A particle in a polyiamond of 22 triangles

·· ·· ·· ▲A ▼B ▲C ·· ··
·· ▼D ▲E ▼F ▲G ▼H ▲I ▼J
▼K ▲L ▼M ▲N ▼O ▲P ▼Q ▲R
·· ▼S ·· ▼T ▲U ▼V ·· ··

These equilateral triangles of side 1 are joined along their common edges. Bound the lowest eigenvalue λ₁ of the continuum −∇² with hard walls. Is the uncorrected Crouzeix–Raviart level a lower bound?

Bounds are rounded outwards (lower ones down, upper ones up), and the tabulated levels μ are rounded down. Gaps and percentages come from the printed numbers.

The area is 11√3/2, so Faber–Krahn gives λ₁ ≥ 1.907. Along the three lattice directions, chord lengths ℓ are at most (4, 4, 3) in E, F and M; (4, 3, 3) in G, H, I, N, O, P and Q; (4, 4, 2) in L. Each chord costs at least π²/ℓ², |∇ψ|² is 2/3 of the three squared derivatives' sum, and no triangle, listed or not, has a smaller Σ1/ℓ² than the first, so λ₁ ≥ (2π²/3)(1/16 + 1/16 + 1/9) ≥ 1.553.

Crouzeix–Raviart functions are linear on each triangle and match only at edge midpoints. Their lowest level μ obeys μu = 16u − 4s, where s sums u over the other edges of an edge's two triangles. By Collatz–Wielandt, the largest s/u for any positive u on the 25 inner edges bounds μ from below:

edge | u | s | s/u ≤
AB | 19 | 47 + 19 = 66 | 3.474
AF | 47 | 19 + 64 + 80 = 163 | 3.469
BC | 19 | 19 + 45 = 64 | 3.369
CH | 45 | 19 + 79 + 60 = 158 | 3.512
DE | 36 | 64 + 62 = 126 | 3.500
EF | 64 | 47 + 36 + 62 + 80 = 225 | 3.516
EM | 62 | 36 + 64 + 49 + 69 = 218 | 3.517
FG | 80 | 47 + 64 + 79 + 91 = 281 | 3.513
GH | 79 | 45 + 80 + 91 + 60 = 276 | 3.494
GO | 91 | 80 + 79 + 82 + 79 = 320 | 3.517
HI | 60 | 45 + 79 + 33 + 53 = 210 | 3.500
IJ | 33 | 60 + 53 = 113 | 3.425
IQ | 53 | 60 + 33 + 60 + 33 = 186 | 3.510
KL | 20 | 49 + 20 = 69 | 3.450
LM | 49 | 62 + 20 + 20 + 69 = 171 | 3.490
LS | 20 | 20 + 49 = 69 | 3.450
MN | 69 | 62 + 49 + 82 + 49 = 242 | 3.508
NO | 82 | 91 + 69 + 49 + 79 = 288 | 3.513
NT | 49 | 69 + 82 + 20 = 171 | 3.490
OP | 79 | 91 + 82 + 60 + 45 = 278 | 3.519
PQ | 60 | 53 + 79 + 45 + 33 = 210 | 3.500
PV | 45 | 79 + 60 + 19 = 158 | 3.512
QR | 33 | 53 + 60 = 113 | 3.425
TU | 20 | 49 + 19 = 68 | 3.400
UV | 19 | 45 + 20 = 65 | 3.422

So μ ≥ 16 − 4×278/79 = 152/79, from OP. Liu's bound 1/λ₁ ≤ 1/μ + (0.1893h)² allows for what such functions miss on triangles of side h. With h = 1 it gives λ₁ ≥ 1.799. From above, take a continuous piecewise linear ψ with these values on the lattice with h = 1/2, where dots lie on the wall:

                 ·   ·   ·
               ·   5   5   ·
     ·   ·   ·   9  12   9   ·   ·   ·
       ·   4  11  17  17  11   4   ·
 ·   ·   ·   9  17  20  17   9   ·
   ·   1   4  11  17  17  11   4   ·
     ·   1   ·   9  12   9   ·   ·   ·
       ·   ·   ·   5   5   ·
         ·       ·   ·   ·

With Σψ² = 3558 and Σψψ′ = 9027 over neighbouring pairs, λ₁ ≤ 32(10674 − 9027)/(10674 + 9027) ≤ 2.676. On finer meshes, the same two methods give:

h | edges | μ | lower | upper | gap/upper | time
1/2 | 116 | 2.2765 | 2.231 | 2.673 | 17% | 7 ms
1/4 | 496 | 2.379 | 2.366 | 2.517 | 6.0% | 10 ms
1/8 | 2048 | 2.41707 | 2.4138 | 2.4672 | 2.2% | 40 ms
1/16 | 8320 | 2.43123 | 2.4304 | 2.4502 | 0.81% | 0.3 s (also bounding λ₂ to λ₅)

Given λ₂ ≥ 5.91 from the last mesh, Lehmann–Goerisch with 2433 quartic functions narrows this to 2.440210 ≤ λ₁ ≤ 2.440280.

At h = 1, μ ≈ 1.990. With λ₁ ≈ 2.4402, and from h = 1 to 1/16, μ/λ₁ − 1 is −18%, −6.7%, −2.5%, −0.95% and −0.37%. So μ isn't seen to exceed λ₁ on these meshes, though only Liu's term guarantees a bound. That term accounts for 22% of the slack at h = 1/2 and 8.5% at 1/16.